The transverse-field Ising model on a 10-site fragment of the body-centred cubic lattice, at Γ = 1.5

With Pauli matrices on 10 sites, H = C − Γ Σ Xᵢ and C = Σ J ZᵢZⱼ over 16 bonds:
J = −1 on 1–3, 1–4, 1–5, 2–3, 2–5, 2–6, 3–7, 3–8, 4–7, 4–9, 5–7, 5–8, 5–9, 5–10, 6–8, 6–10
Bound the lowest energy E₀.

Bounds are rounded outwards (lower ones down, upper ones up), and the values g(b) are rounded down before they are summed. Errors come from the printed bounds.

C is least, −16, in 2 configurations, such as all up. So −16 − 10×1.5 = −31 ≤ E₀ ≤ −16. Give each site half of its bonds' energy, of size at most ½Σ|J|. Xᵢ anticommutes with that, so E₀ ≥ −2×√(1.5² + 1²) − 6×√(1.5² + 1.5²) − √(1.5² + 2²) − √(1.5² + 3²) ≥ −22.188.

No off-diagonal element is positive, so E₀ ≥ min Hψ/ψ over configurations, for any ψ > 0 (Barta). Take ψ = r^(C/2) with r = 0.758. If flipping site i raises C by 2bᵢ, then Hψ/ψ = Σ g(bᵢ) with g(b) = −b/2 − 1.5×0.758ᵇ, which is at least −3.285 at b = 6, −2.496 at 4, −2.154 at 3, −1.862 at 2, −1.637 at 1, −1.5 at 0, −1.479 at −1, −1.611 at −2, −1.945 at −3, −2.544 at −4, −4.909 at −6. The worst configuration at each value of C:
C | configurations | down spins of the worst | Hψ/ψ
−16 | 2 | {} | g(6) + g(4) + 6g(3) + 2g(2) ≥ −22.429
−12 | 4 | {9} | 2g(4) + 5g(3) + g(2) + g(1) + g(−2) ≥ −20.872
−10 | 16 | {4} | g(6) + g(4) + 3g(3) + g(2) + 2g(1) + g(0) + g(−3) ≥ −20.824
−8 | 20 | {3} | g(6) + 2g(3) + 2g(2) + 4g(1) + g(−4) ≥ −20.409
−6 | 48 | {6,9} | 2g(4) + 2g(3) + 3g(1) + g(0) + g(−2) + g(−3) ≥ −19.267
−4 | 108 | {5} | g(4) + 2g(3) + 4g(1) + 2g(0) + g(−6) ≥ −21.261
−2 | 192 | {3,4} | g(6) + g(3) + g(2) + 2g(1) + g(0) + 2g(−1) + g(−3) + g(−4) ≥ −19.522
0 | 244 | {1,7,9} | 3g(3) + g(2) + 2g(0) + g(−2) + 3g(−3) ≥ −18.77
2 | 192 | {4,5} | g(4) + g(3) + 2g(1) + g(0) + 2g(−1) + g(−2) + g(−3) + g(−6) ≥ −20.847
4 | 108 | {3,5} | 2g(3) + 2g(0) + 4g(−1) + g(−4) + g(−6) ≥ −20.677
6 | 48 | {3,4,5,9} | g(3) + g(2) + g(0) + 3g(−1) + 2g(−3) + 2g(−4) ≥ −18.931
8 | 20 | {4,5,6} | g(4) + 4g(−1) + 2g(−2) + 2g(−3) + g(−6) ≥ −20.433
10 | 16 | {3,4,5} | g(3) + g(0) + 2g(−1) + g(−2) + 3g(−3) + g(−4) + g(−6) ≥ −21.511
12 | 4 | {3,4,5,6,9} | g(2) + g(−1) + g(−2) + 5g(−3) + 2g(−4) ≥ −19.765
16 | 2 | {3,4,5,6} | 2g(−2) + 6g(−3) + g(−4) + g(−6) ≥ −22.345
So Barta's bound is E₀ ≥ −22.429.

The eigenvector certifies −19.87180 ≤ E₀ ≤ −19.87179. It has mean X ≈ 0.53, and weight ≈ 0.47 on the 2 minima of C. Optimized Barta and Rayleigh bounds, with sizes counted after symmetry, and errors from that upper end relative to the 3.87179 that it gains below −16:
  log ψ ∝ C (1 parameter): −22.413 (66%) and −19.461 (11%)
  a weight per bond (5 parameters): −22.136 (58%) and −19.503 (9.5%)
  + ZᵢZⱼ at distance 2 (13 parameters, 0.1 s): −20.434 (15%) and −19.750 (3.1%)
  + all ZᵢZⱼ (17 parameters): −20.329 (12%) and −19.782 (2.3%)
  + any function of each bᵢ (25 parameters, 0.2 s): −20.007 (3.5%) and −19.851 (0.54%)
Minimizing ⟨H⟩ subject only to ⟨O†O⟩ ≥ 0 needs no enumeration. It gives −20.284 (11%; 56 moments) with O spanned by 1 and single Paulis, −20.284 (11%; 106 moments) with bond ZZ too and −19.923 (1.3%; 547 moments, 0.7 s) with all bond strings.

The two simple lower bounds at other fields, each retuned:
Γ | anticommutation ≥ | r | Barta ≥ | E₀ ≤
0.25 | −16.22 | 0.531 | −16.40 | −16.10
1 | −19.05 | 0.695 | −19.33 | −17.70
3 | −34.30 | 0.8546 | −34.39 | −31.58
10 | −101.41 | 0.9515 | −101.42 | −100.40